Ground-state bootstrap of an anharmonic well in a magnetic field

A spinless particle of unit mass and charge moves in ℝ³, with ħ = 1, in a uniform field B = 4 along z. H = ½(p − A)² + V, with A = ½B(−y, x, 0) and
  V = −0.5(x² + y² + z²) + (x² + y² + z²)² + 0.5(x²y² + x²z² + y²z²).
Bound the ground energy E₀ on both sides.

Bounds, including those on V and trial energies, are rounded outwards (lower ones down, upper ones up). Widths, growth factors and percentages come from the printed numbers, and keep two significant digits.

Expanded,
  H = 0.5p_x² + 0.5p_y² + 0.5p_z² − 2xp_y + 2yp_x + x⁴ + 2.5x²y² + 2.5x²z² + y⁴ + 2.5y²z² + z⁴ + 1.5x² + 1.5y² − 0.5z².
Means are averaged over the symmetries z → −z; (x, y) → (−x, −y); y → −y with complex conjugation; (x, y) → (y, −x). The equations of motion are
  i[H, x] = p_x + 2y
  i[H, y] = p_y − 2x
  i[H, z] = p_z
  i[H, p_x] = 2p_y − 4x³ − 5xy² − 5xz² − 3x
  i[H, p_y] = −2p_x − 5x²y − 4y³ − 5yz² − 3y
  i[H, p_z] = −5x²z − 5y²z − 4z³ + z
and stationarity gives
  O = xp_x: ⟨p_x²⟩ + 2⟨xp_y⟩ + 2⟨yp_x⟩ − 4⟨x⁴⟩ − 5⟨x²y²⟩ − 5⟨x²z²⟩ − 3⟨x²⟩ = 0
  O = yp_y: ⟨p_y²⟩ − 2⟨xp_y⟩ − 2⟨yp_x⟩ − 5⟨x²y²⟩ − 4⟨y⁴⟩ − 5⟨y²z²⟩ − 3⟨y²⟩ = 0
  O = zp_z: ⟨p_z²⟩ − 5⟨x²z²⟩ − 5⟨y²z²⟩ − 4⟨z⁴⟩ + ⟨z²⟩ = 0
No operator lowers the ground energy, so ⟨O†[H, O]⟩ ≥ 0:
  O = x − iy: −⟨xp_y⟩ + ⟨yp_x⟩ + 2⟨x²⟩ + 2⟨y²⟩ + 1 ≥ 0
  O = p_x + ip_y: −2⟨p_x²⟩ − 2⟨p_y²⟩ + 4⟨x³p_y⟩ − 5⟨x²yp_x⟩ + 5⟨xy²p_y⟩ + 5⟨xz²p_y⟩ − 4⟨y³p_x⟩ − 5⟨yz²p_x⟩ + 3⟨xp_y⟩ − 3⟨yp_x⟩ + 8.5⟨x²⟩ + 8.5⟨y²⟩ + 5⟨z²⟩ + 3 ≥ 0
  O = p_x − ip_y: 2⟨p_x²⟩ + 2⟨p_y²⟩ − 4⟨x³p_y⟩ + 5⟨x²yp_x⟩ − 5⟨xy²p_y⟩ − 5⟨xz²p_y⟩ + 4⟨y³p_x⟩ + 5⟨yz²p_x⟩ − 3⟨xp_y⟩ + 3⟨yp_x⟩ + 8.5⟨x²⟩ + 8.5⟨y²⟩ + 5⟨z²⟩ + 3 ≥ 0
  O = p_x − ix: −⟨p_x²⟩ + 2⟨xp_y⟩ − 2⟨yp_x⟩ − 4⟨x⁴⟩ − 5⟨x²y²⟩ − 5⟨x²z²⟩ + 3⟨x²⟩ + 2.5⟨y²⟩ + 2.5⟨z²⟩ + 2 ≥ 0
  O = p_z − iz: −⟨p_z²⟩ − 5⟨x²z²⟩ − 5⟨y²z²⟩ − 4⟨z⁴⟩ + 2.5⟨x²⟩ + 2.5⟨y²⟩ + 7⟨z²⟩ ≥ 0
Products of x and p are Weyl-ordered.

The lowest Landau level and V ≥ −0.063, which a sum of squares proves, give E₀ ≥ 1.937. With mixed moments, H equals 2.55 + 0.53x²y² + 0.522x²z² + 0.522y²z² + Σ v†Gv, where the positive pivots of G's Gaussian elimination show that it is a sum of squares:
  v = (z², y², x², 1), G = [1, 0.989, 0.989, −0.755; 0.989, 1, 0.985, −0.755; 0.989, 0.985, 1, −0.755; −0.755, −0.755, −0.755, 0.6], pivots ≈ 1.0, 0.022, 0.020, 0.025
    v†Gv = x⁴ + 1.97x²y² + 1.978x²z² + y⁴ + 1.978y²z² + z⁴ − 1.51x² − 1.51y² − 1.51z² + 0.6
  v = (p_y, ip_x, iy, x), G = [0.5, −0.408, −1.22, −1; −0.408, 0.5, 1, 1.22; −1.22, 1, 3.01, 2.45; −1, 1.22, 2.45, 3.01], pivots ≈ 0.50, 0.17, 0.033, 0.033
    v†Gv = 0.5p_x² + 0.5p_y² − 2xp_y + 2yp_x + 3.01x² + 3.01y² − 2.44
  v = (ip_z, z), G = [0.5, 0.71; 0.71, 1.01], pivots ≈ 0.50, 0.0018
    v†Gv = 0.5p_z² + 1.01z² − 0.71
So E₀ ≥ 2.55.

By themselves, squares O†O with O above weight 2 add nothing, since their leading terms can't cancel. They count in the rows that impose both ⟨O†O⟩ ≥ 0 and ⟨O†[H, O]⟩ ≥ 0. The weights are 1 for x, y and z and 2 for each momentum. The table has the least and greatest ⟨H⟩ that the constraints allow, for all O up to a weight, from exactly checked semidefinite duals. The width between them is relative to E₀ − min V ≈ 3.03.

constraints | free moments | lower | upper | width | seconds
squares only | 9 | 2.59 | none | — | 0.04
both, weight 2 | 9 | 2.59 | 3.48 | 0.29 | 0.09
both, weight 3 | 22 | 2.9642 | 3.008 | 0.014 | 0.2
both, weight 4 | 44 | 2.966614 | 2.96688 | 8.8×10⁻⁵ | 1
both, weight 5 | 83 | 2.96662633 | 2.96662673 | 1.3×10⁻⁷ | 6

A trial state with 24 oscillator states a mode gives E₀ ≤ 2.96662637. With constraints left out at weight 4, each bound's distance from the opposite end of the best interval, [2.96662633, 2.96662637], grows by the factor in brackets:

restriction | lower | upper
momenta appear in no product | 2.934 (×2600) | 3.45 (×1900)
no product of two momenta | 2.966529 (×7.9) | 2.96699 (×1.4)
no O above weight 2 mixes variables | 2.878 (×7200) | 3.15 (×720)
⟨O†[H, O]⟩ ≥ 0 only to weight 3, stationarity kept | 2.9642 (×200) | 3.008 (×160)
⟨O†O⟩ only to weight 3 | 2.96576 (×70) | 2.9739 (×29)

With ⟨H⟩ at most the trial state's energy, the constraints bound other means, beside uncertified values.

mean of | certified at weight 4 | an optimum with squares only
L = xp_y − yp_x | [0.000084, 0.000121] | 0 within 10⁻⁴
x² + y² | [0.37207, 0.37212] | 0.41
(x² + y²)² | [0.26635, 0.26643] | 0.31

The trial states (x + iy)ᵐ exp(−(x² + y²)/4v − z²/0.96) have energies
  m = 0: 0.25/v + 17209/30000 + 4.2v + 8.5v² ≤ 2.994 at v = 0.18
  m = 1: 0.5/v − 42791/30000 + 8.4v + 25.5v² ≤ 3.680 at v = 0.17
At B = 0, weight 4 and a trial state put the ground energy in [2.109937, 2.109966], so the diamagnetic shift is in [0.8566603, 0.8566894]. Keeping the zero-field state adds B²⟨x² + y²⟩/8 ≈ 1.001, which is 17% above the shift's upper bound. In other fields, at weight 4:

B | E₀ | ⟨xp_y − yp_x⟩
2 | [2.34931, 2.34995] | [0.000009, 0.0003]
6 | [3.78629, 3.78649] | [0.00008, 0.0002]
8 | [4.69616, 4.69641] | [0.00008, 0.0002]